A particle in a polyiamond of 32 triangles

▲A ·· ▲B ·· ·· ·· ·· ·· ··
▼C ▲D ▼E ▲F ▼G ▲H ▼I ·· ··
▲J ▼K ▲L ▼M ▲N ▼O ▲P ▼Q ··
▼R ▲S ▼T ▲U ▼V ▲W ▼X ▲Y ▼Z
·· ▼a ▲b ▼c ▲d ▼e ·· ▼f ··

These equilateral triangles of side 1 are joined along their common edges. Bound the lowest eigenvalue λ₁ of the continuum −∇² with hard walls. Where is the particle?

Bounds are rounded outwards (lower ones down, upper ones up), and the tabulated levels μ are rounded down. Gaps come from the printed bounds.

The area is 8√3, so Faber–Krahn gives λ₁ ≥ 1.311. Along the three lattice directions, chord lengths ℓ are at most (5, 5, 4) in T and U; (5, 4, 4) in L and V; (4, 4, 4) in F, G, H, M, N and O. Each chord costs at least π²/ℓ², |∇ψ|² is 2/3 of the three squared derivatives' sum, and no triangle, listed or not, has a smaller Σ1/ℓ² than the first, so λ₁ ≥ (2π²/3)(1/25 + 1/25 + 1/16) ≥ 0.9376.

Crouzeix–Raviart functions are linear on each triangle and match only at edge midpoints. Their lowest level μ obeys μu = 16u − 4s, where s sums u over the other edges of an edge's two triangles. By Collatz–Wielandt, the largest s/u for any positive u on the 38 inner edges bounds μ from below:

edge | u | s | s/u ≤
AC | 8 | 28 | 3.500
BE | 26 | 43 + 52 = 95 | 3.654
CD | 28 | 8 + 43 + 49 = 100 | 3.572
DE | 43 | 26 + 28 + 49 + 52 = 155 | 3.605
DK | 49 | 28 + 43 + 38 + 70 = 179 | 3.654
EF | 52 | 26 + 43 + 44 + 75 = 188 | 3.616
FG | 44 | 52 + 75 + 34 = 161 | 3.660
FM | 75 | 52 + 44 + 87 + 91 = 274 | 3.654
GH | 34 | 44 + 25 + 55 = 124 | 3.648
HI | 25 | 34 + 55 = 89 | 3.560
HO | 55 | 34 + 25 + 81 + 60 = 200 | 3.637
JK | 38 | 49 + 19 + 70 = 138 | 3.632
JR | 19 | 38 + 30 = 68 | 3.579
KL | 70 | 49 + 38 + 87 + 81 = 255 | 3.643
LM | 87 | 75 + 70 + 81 + 91 = 317 | 3.644
LT | 81 | 70 + 87 + 60 + 78 = 295 | 3.642
MN | 91 | 75 + 87 + 81 + 90 = 333 | 3.660
NO | 81 | 55 + 91 + 90 + 60 = 296 | 3.655
NV | 90 | 91 + 81 + 83 + 74 = 329 | 3.656
OP | 60 | 55 + 81 + 31 + 51 = 218 | 3.634
PQ | 31 | 60 + 51 = 111 | 3.581
PX | 51 | 60 + 31 + 56 + 37 = 184 | 3.608
RS | 30 | 19 + 60 + 30 = 109 | 3.634
ST | 60 | 81 + 30 + 30 + 78 = 219 | 3.650
Sa | 30 | 30 + 60 + 17 = 107 | 3.567
TU | 78 | 81 + 60 + 83 + 61 = 285 | 3.654
UV | 83 | 90 + 78 + 61 + 74 = 303 | 3.651
Uc | 61 | 78 + 83 + 30 + 31 = 222 | 3.640
VW | 74 | 90 + 83 + 56 + 41 = 270 | 3.649
WX | 56 | 51 + 74 + 41 + 37 = 203 | 3.625
We | 41 | 74 + 56 + 20 = 150 | 3.659
XY | 37 | 51 + 56 + 14 + 14 = 135 | 3.649
YZ | 14 | 37 + 14 = 51 | 3.643
Yf | 14 | 37 + 14 = 51 | 3.643
ab | 17 | 30 + 30 = 60 | 3.530
bc | 30 | 61 + 17 + 31 = 109 | 3.634
cd | 31 | 61 + 30 + 20 = 111 | 3.581
de | 20 | 41 + 31 = 72 | 3.600

So μ ≥ 16 − 4×333/91 = 124/91, from MN. Liu's bound 1/λ₁ ≤ 1/μ + (0.1893h)² allows for what such functions miss on triangles of side h. With h = 1 it gives λ₁ ≥ 1.299. From above, take a continuous piecewise linear ψ with these values on the lattice with h = 1/2, where dots lie on the wall:

     ·       ·
   ·   ·   ·   ·
 ·   1   ·   3   ·   ·   ·   ·   ·
   ·   3   6   8   8   6   3   ·
     ·   8  13  15  13   8   ·   ·   ·
   ·   7  14  18  18  15   8   3   ·
 ·   5  12  18  20  18  13   7   ·   ·   ·
   ·   7  13  17  18  14   8   3   1   ·
     ·   7  12  14  12   7   ·   1   ·
       ·   5   7   7   5   ·   ·   ·
         ·   ·   ·   ·   ·       ·

With Σψ² = 5377 and Σψψ′ = 14458 over neighbouring pairs, λ₁ ≤ 32(16131 − 14458)/(16131 + 14458) ≤ 1.751. On finer meshes, the same two methods give:

h | edges | μ | lower | upper | gap/upper | time
1/2 | 172 | 1.5578 | 1.536 | 1.740 | 12% | 20 ms
1/4 | 728 | 1.6049 | 1.599 | 1.672 | 4.4% | 40 ms
1/8 | 2992 | 1.623 | 1.621 | 1.649 | 1.7% | 90 ms
1/16 | 12128 | 1.630 | 1.629 | 1.641 | 0.73% | 1.1 s (also bounding λ₂ to λ₅)

Given λ₂ ≥ 3.93 from the last mesh, Lehmann–Goerisch with 2865 quartic functions narrows this to 1.635066 ≤ λ₁ ≤ 1.635106.

From the largest down, the probabilities in the best trial state, and in brackets those of the Crouzeix–Raviart eigenvector at h = 1 (both uncertified), are N 11.0% (10.9%), M 10.8% (10.1%), V 10.4% (9.6%), L 10.1% (8.8%), U 9.4% (7.8%), T 9.3% (7.5%), O 4.8% (6.1%), F 4.3% (4.8%), W 4.2% (4.8%), K 3.9% (4.0%), c 3.1% (2.5%), S 3.1% (2.4%) and the other 20 together 15.6% (20.7%).